Quantum Max Cut on a graph with 7 vertices and 12 edges

On 7 qubits, hᵢⱼ = (1 − SWAPᵢⱼ)/2 projects on a singlet. Bound the top eigenvalue λ of Σ hᵢⱼ over the 12 edges 1–2, 1–4, 2–3, 2–4, 2–5, 2–7, 3–4, 4–5, 4–7, 5–6, 5–7, 6–7.

Bounds are rounded outwards (lower ones down, upper ones up). Percentages come from the printed bounds, and the share of λ that the matching achieves is rounded down.

Any state's score bounds λ from below. A maximum cut, {1,3,5,7} | {2,4,6}, misses 2–4, 5–7, and scores 10/2 as a product state. Singlets on the matching 2–7, 3–4, 5–6 leave 1/4 on the other edges, and score 3 + 9/4 = 5.25.

From above, a star of d edges has Σh ≤ (d+1)/2, so the positive parts of 2⟨h⟩ − 1 form a fractional matching. Its dual, yᵢ + yⱼ ≥ 1 with y = 1 on {2,4} and 1/2 on {5,6,7} (0 elsewhere), gives λ ≤ (12 + 3.5)/2 = 7.75.

Squares of Hermitian operators are nonnegative, and expand by h² = h and {hᵢⱼ, hᵢₖ} = (hᵢⱼ + hᵢₖ − hⱼₖ)/2. Images are under the 8 symmetries generated by (1 3), (5 7) and (2 4).
  (5 − 2(h₁₂ + h₂₃ + h₂₅ + h₂₇) − 3h₂₄)² = 25 − 7(h₁₂ + h₂₃ + h₂₅ + h₂₇) − 9h₂₄ − 2(h₁₃ + h₁₅ + h₁₇ + h₃₅ + h₃₇ + h₅₇) − 3(h₁₄ + h₃₄ + h₄₅ + h₄₇), weight 3, 2 images
  (3 − 2(h₅₆ + h₅₇ + h₆₇))² = 9 − 6(h₅₆ + h₅₇ + h₆₇), weight 5
The weighted sum is ≥ 0, with constant 2×3×25 + 5×9 = 195. Dropping non-edges, each coefficient of −h should reach 30:
  1–2, 1–4, 2–3, 3–4: 3×7 + 3×3 = 30
  2–4: 2×3×9 = 54
  2–5, 2–7, 4–5, 4–7: 3×7 + 3×3 = 30
  5–6, 6–7: 5×6 = 30
  5–7: 2×3×2 + 5×6 = 42
So λ ≤ 195/30 = 6.5.

Diagonalization certifies 6.38294 ≤ λ ≤ 6.38295. Measured from the lower end, the stars are 21% off and these squares 1.8%. At level k of a hierarchy, a semidefinite program finds the best sum of squares of degree-k polynomials in Paulis or swaps:
  Pauli level 1 (9 moments): λ ≤ 9.0001, 41% off
  swap level 1 (36 moments): λ ≤ 6.3874, 0.070% off
  Pauli level 2 (36 moments): λ ≤ 6.38331, 0.0058% off
  swap level 2 (59 moments, 0.6 s): λ ≤ 6.38295, <0.001% off

Uncertified ⟨h⟩ at swap level 1 (in brackets, the top eigenstate), for one edge of each symmetry class: 0.64 (0.64) on 1–2, 0.00 (0.00) on 2–4, 0.59 (0.59) on 2–5, 0.72 (0.72) on 5–6, 0.002 (0.00) on 5–7.

Total spin 7/2 scores 0. For each lower total spin S, the top eigenvalue, and its bound from swap level 1 with ⟨hS²⟩ = S(S+1)⟨h⟩ imposed:
  S = 5/2, irrep [6,1], dimension 7 − 1 = 6: x/2 ≈ 3.162, where x³ − 11x² + 34x − 28 = 0; bound 3.162
  S = 3/2, irrep [5,2], dimension 21 − 7 = 14: 5.305; bound 5.309
  S = 1/2, irrep [4,3], dimension 35 − 21 = 14: x/2 ≈ 6.383, where x⁴ − 34x³ + 415x² − 2146x + 3940 = 0; bound 6.384
Only S = 1/2 has a bound reaching λ.

By the printed squares alone, the matching achieves 5.25/6.5 ≥ 80.7% of λ.